Weighted clusters for a compass-type model on the triangular kagome lattice, K = (−1, −1)

Spins 1/2 with Pauli matrices σ = (X, Y, Z) sit on the infinite triangular kagome lattice (a kagome lattice with a small triangle set into each triangle). Its 2D cell has nine sites (A1 to A3, B1 to B6), and B3(0,1) is B3 shifted by (0,1) cells. Each cell's 18 bonds form two symmetry classes:
class 1, K₁ = −1: x-bonds A1–B3(0,1), A1–B6(0,1), A2–B3, A2–B4, A3–B4(1,0), A3–B6(1,0); y-bonds A1–B1, A1–B2, A2–B1, A2–B5, A3–B2, A3–B5 (making a connected net)
class 2, K₂ = −1: z-bonds B1–B2, B1–B5, B2–B5, B3–B4, B3–B6, B4–B6 (making triangles)
H = Σ K σᵞᵢσᵞⱼ counts each bond once. Here γ is the bond's own axis. Bound the ground-state energy per site, e.

Bounds are rounded outwards (lower ones down, upper ones up). Gaps and percentages come from the printed numbers.

Let k₁, k₂ be the means of ⟨σᵞσᵞ⟩ over each class. Then e = −(4/3)k₁ − (2/3)k₂. A symmetry that permutes the bonds' axes permutes X, Y and Z with them, by a rotation that includes time reversal if the permutation is odd. A site's half of its bonds splits by axis into anticommuting sums, with norms (1, 1) at A1 and (1, 1) at B1. Their squares add, so e ≥ −(1/3)√(1² + 1²) − (2/3)√(1² + 1²) ≥ −1.4143.

Any state bounds e from above. These repeat a unit along the given cell vectors, perhaps with commuting or disjoint gates on top, so that interval arithmetic can evaluate them on the infinite lattice.
optimized unit | repeated by | e ≤
nine unentangled spins | (1,0) (0,1) | −1 + 10⁻⁶
nine spins with 18 commuting gates exp(−iθSᶻSᶻ), one a bond, in local axes | (1,0) (0,1) | −1.1399
one 15-site and one 12-site cluster | (1,1) (1,−2) | −1.1571
one 15-site and one 12-site cluster joined by one 4-site, three 3-site and one 2-site gate | (1,1) (1,−2) | −1.1621

For Anderson's cluster bound, spread one cell's total couplings, −12 for k₁ and −6 for k₂, over the matching terms in a cluster, to make an operator W. Averaged over its symmetry copies, ⟨W⟩ = 9e in the ground state, so e ≥ λ/9 for its lowest eigenvalue λ. The weights can be tuned, and other terms added with weights that cancel over equivalent places, since neither changes that average. These are six of 49 clusters tried with tuned weights, each the best trade-off of bound and simplicity in its size range, except II, picked as a weaker contrast:
I, A1 with its four neighbours: A1, B1, B2, B3(0,1), B6(0,1)
II, a class-2 triangle with its three neighbours: B1, B2, B5, A1, A2, A3
III, A1 with its four neighbours and two further sites: A1, B1, B2, B3(0,1), B6(0,1), B5, B4(0,1)
IV, a class-1 bond with its five neighbours and two further sites: A1, B3(0,1), B6(0,1), B4(0,1), A2(0,1), B2, B1, B5, B5(0,1)
V, a class-1 bond with its five neighbours and four further sites: A1, B3(0,1), B6(0,1), B4(0,1), A2(0,1), B2, B1, A3(−1,1), B5, A2, B5(0,1)
VI, a class-2 triangle with its three neighbours and seven further sites: B1, B2, B5, A1, A2, A3, B3(0,1), B6(0,1), B4(0,1), B3, B6(1,0), A2(0,1), A3(−1,1)

The table has certified lower bounds on e, with the number of free weights in brackets. The gap is from a row's best bound to the best trial state's energy, relative to that energy's magnitude, 1.1621.
cluster | sites | bonds by class | equal weights | tuned weights | added pair terms | added four-site terms | gap | seconds
I | 5 | 4+2 | −1.3334 | none free | none free | none free | 15% | <0.1
II | 6 | 6+3 | −1.4365 | none free | none free | none free | 24% | <0.1
III | 7 | 4+6 | −1.2498 | −1.2474 (1) | −1.2065 (3) | none free | 3.8% | 0.2
IV | 9 | 7+6 | −1.2725 | −1.2323 (11) | −1.2022 (69) | not run | 3.5% | 9
V | 11 | 11+6 | −1.2736 | −1.2198 (15) | −1.1963 (119) | not run | 2.9% | 46
VI | 13 | 14+6 | −1.2609 | −1.2133 (9) | −1.1936 (77)* | not run | 2.7% | 69
A * marks a search that stopped early. On VI, tuned weights close 48% of the gap from −1.2609 and added pair terms 20%. The 5 sites of I beat the 6 of II by 0.1031.

Number the sites of V from 1 to 11. Each row's terms share its weight evenly.
for | terms | equal weight | mean in a ground state of that W | tuned weight
k₁ | 1–2 | −12/11 | 0.712 | −2.61
k₁ | 1–3 | −12/11 | 0.723 | −2.05
k₁ | 1–6 | −12/11 | 0.518 | −1.66
k₁ | 1–7 | −12/11 | 0.543 | −2.35
k₁ | 2–5 | −12/11 | 0.757 | −1.29
k₁ | 3–8 | −12/11 | 0.864 | −0.43
k₁ | 4–5 | −12/11 | 0.770 | −0.54
k₁ | 4–8 | −12/11 | 0.864 | 0.27
k₁ | 5–11 | −12/11 | 0.543 | −0.64
k₁ | 7–10 | −12/11 | 0.662 | −0.7
k₁ | 9–10 | −12/11 | 0.683 | 0
k₂ | 2–3 | −1 | 0.409 | −2.02
k₂ | 2–4 | −1 | 0.405 | −1.19
k₂ | 3–4 | −1 | 0.378 | −0.44
k₂ | 6–7 | −1 | 0.656 | −1.21
k₂ | 6–9 | −1 | 0.686 | −0.13
k₂ | 7–9 | −1 | 0.594 | −1.01
Equal weights let k₁ be 0.518 on 1–6 but 0.864 on the equivalent 3–8. Tuning gives these two terms the weights −1.7 and −0.43, and both means become 0.615 in a mixture of the tuned W's lowest states. With these rounded weights, interval Cholesky factorization proves W ≥ −10.9782, so e ≥ −1.2198.

The best lower bound is the table's entry for VI with added pair terms, whose certificate isn't printed. So −1.1936 ≤ e ≤ −1.1621, which is 0.1621 to 0.1936 below the unentangled state's −1. Diagonalizing 9 sites with periods (1,0) (0,1) gives an uncertified −1.1784.
uncertified mean | optimum of cluster VI | best trial state | difference × coefficient in e
k₁ | 0.5946 | 0.5819 | 0.0169
k₂ | 0.5983 | 0.5794 | 0.0126
The last column adds up to 0.0295, which differs from cluster VI's gap of 0.0315 as its optimum's means are only approximate.

Retuning cluster V, without added terms, at other values of K₂ gives these bounds, beside its uncertified means:
K₂ | e ≥ | k₁ | k₂
−1.75 | −1.5556 | 0.52 | 0.74
−1.5 | −1.4362 | 0.56 | 0.70
−1.25 | −1.3240 | 0.59 | 0.65
−0.75 | −1.1246 | 0.64 | 0.54
−0.5 | −1.0397 | 0.66 | 0.47
0 | −0.9429 | 0.71 | −0.0001
Used as a trial state at another K₂, the original ground state has energy e + ((2/3)k₂)(K₂ + 1), which can't be below that row's bound. Since e ≤ −1.1621, K₂ = −0.5 gives k₂ ≥ (−1.0397 + 1.1621)/(1/3) ≥ 0.367 and K₂ = −1.75 gives k₂ ≤ (−1.5556 + 1.1621)/(−0.5) ≤ 0.787.